The one-dimensional soft-Coulomb model of H₅⁺

Four electrons on a continuous line repel by w(r) = 1/√(r² + 2.25), in atomic units. Fixed nuclei of charges 1, 1, 1, 1 and 1 at x = −6.25, −3.75, 0.25, 4.25 and 6.25 attract each with v(x) = −1/√((x + 6.25)² + 2.25) − 1/√((x + 3.75)² + 2.25) − 1/√((x − 0.25)² + 2.25) − 1/√((x − 4.25)² + 2.25) − 1/√((x − 6.25)² + 2.25). E is the lowest singlet, and E′ the lowest triplet. Nuclear repulsion is not included.

Bounds, including those on v and orbital energies, are rounded outwards (lower ones down, upper ones up). Gaps come from the printed numbers.

Cutting the line at ±16 with Neumann conditions can only lower E, and v ≥ −0.345 outside. With one, two, three or four electrons out there, their repulsion dropped and the rest bounded as below, the energy is at least −3.460 − 0.345 = −3.805, −2.589 − 2 × 0.345 = −3.279, −1.386 − 3 × 0.345 = −2.421 or −4 × 0.345 = −1.380. So a lower bound for |x| < 16 holds on the whole line, up to −3.805.

At the nuclei, v(−6.25) = −2/3 − 1/√8.5 − 1/√44.5 − 1/√112.5 − 1/√158.5 = −1.333, v(−3.75) = −1/√8.5 − 2/3 − 1/√18.25 − 1/√66.25 − 1/√102.25 = −1.465, v(0.25) = −1/√44.5 − 1/√18.25 − 2/3 − 1/√18.25 − 1/√38.25 = −1.446, v(4.25) = −1/√112.5 − 1/√66.25 − 1/√18.25 − 2/3 − 1/√6.25 = −1.518 and v(6.25) = −1/√158.5 − 1/√102.25 − 1/√38.25 − 1/√6.25 − 2/3 = −1.407. Inside the cuts, orbitals 1 to 6 have energies of at least −1.386, −1.339, −1.242, −1.078, −0.962, −0.797. Dropping w gives E ≥ −2 × 1.386 − 2 × 1.339 = −5.450.

A preliminary trial state gives E ≤ −4.07. Bazley's inequality w ≥ P[P(w + c)⁻¹P]⁻¹P − c holds for any projection P and shift c > 0. If P keeps the orbital products with energy under the cutoff −4.07 + 6c, all others stay at or above −4.07, and a finite matrix gives the bound. Projected singly, the pairs in the orbitals (1,1,2,2), even or odd under exchange, would trade means for harmonic means:
pair | number | ⟨w⟩ | 1/⟨1/(w + 0.05)⟩ − 0.05
(1,1) even | 1 | 0.384 | 0.303
(1,2) odd | 3 | 0.231 − 0.074 ≈ 0.157 | 0.140
(1,2) even | 1 | 0.231 + 0.074 ≈ 0.305 | 0.215
(2,2) even | 1 | 0.350 | 0.246
First order is about −5.450 + 0.384 + 3 × 0.157 + 0.305 + 0.350 ≈ −3.940. The cutoff −3.77 keeps 418 singlets and gives −4.080. The best trial state's main configurations in the first eight orbitals have these uncertified weights.
orbitals | energy | in that matrix's lowest state | in the best trial state
(1,1,2,2) | −2 × 1.386 − 2 × 1.339 = −5.450 | 0.6908 | 0.6882
(1,1,2,4) | −2 × 1.386 − 1.339 − 1.078 = −5.189 | 0.0564 | 0.0562
(1,1,2,3) | −2 × 1.386 − 1.339 − 1.242 = −5.353 | 0.0485 | 0.0484
(1,2,2,3) | −1.386 − 2 × 1.339 − 1.242 = −5.306 | 0.0364 | 0.0353
(1,2,2,5) | −1.386 − 2 × 1.339 − 0.962 = −5.026 | 0.0313 | 0.0314
(1,1,2,6) | −2 × 1.386 − 1.339 − 0.797 = −4.908 | 0.0255 | 0.0261
(2,2,3,3) | −2 × 1.339 − 2 × 1.242 = −5.162 | 0.0141 | 0.0144
all others | – | 0.0970 | 0.1000

Rayleigh–Ritz with walls at ±16 gives upper bounds, and gaps are relative to w's effect, 1.37.
c | cutoff | Neumann states | lower | upper | gap | time
0.05 | −3.77 | 418 | −4.0794 | −4.0777 | 0.12% | 0.33 s
0.15 | −3.17 | 1187 | −4.07853 | −4.07798 | 0.040% | 1.9 s
So −4.07853 ≤ E ≤ −4.07798. Removing electrons in turn (the least spin is lowest, by Lieb–Mattis) leaves H₅²⁺ in [−3.45917, −3.45910], costing 0.61881 to 0.61943, then H₅³⁺ in [−2.58855, −2.58854], costing 0.87055 to 0.87063, then H₅⁴⁺ in [−1.38595, −1.38594], costing 1.20259 to 1.20261.

The same method encloses the other state.
state | bound without w (inside the cuts) | main orbitals and weight | lower | upper | minus E
lowest triplet | −5.353 | (1,1,2,3), 62% | −4.0179 | −4.0168 | [0.06008, 0.06173]

Moving the five nuclei gives:
spacings | nuclear repulsion | that plus E | E′ − E
1.5, 3, 3, 1 | 2.6153 | [−2.12630, −2.12542] | [0.13799, 0.14057]
2, 3.5, 3.5, 1.5 | 2.2230 | [−2.1619, −2.1606] | [0.0924, 0.0960]
2.5, 4, 4, 2 | 1.918222 | [−2.16031, −2.15975] | [0.06008, 0.06173]
3, 4.5, 4.5, 2.5 | 1.6803 | [−2.1370, −2.1357] | [0.0366, 0.0401]
4, 5.5, 5.5, 3.5 | 1.3400 | [−2.06496, −2.06419] | [0.01447, 0.01644]
So along this path the total has a local minimum between (1.5, 3, 3, 1) and (2.5, 4, 4, 2).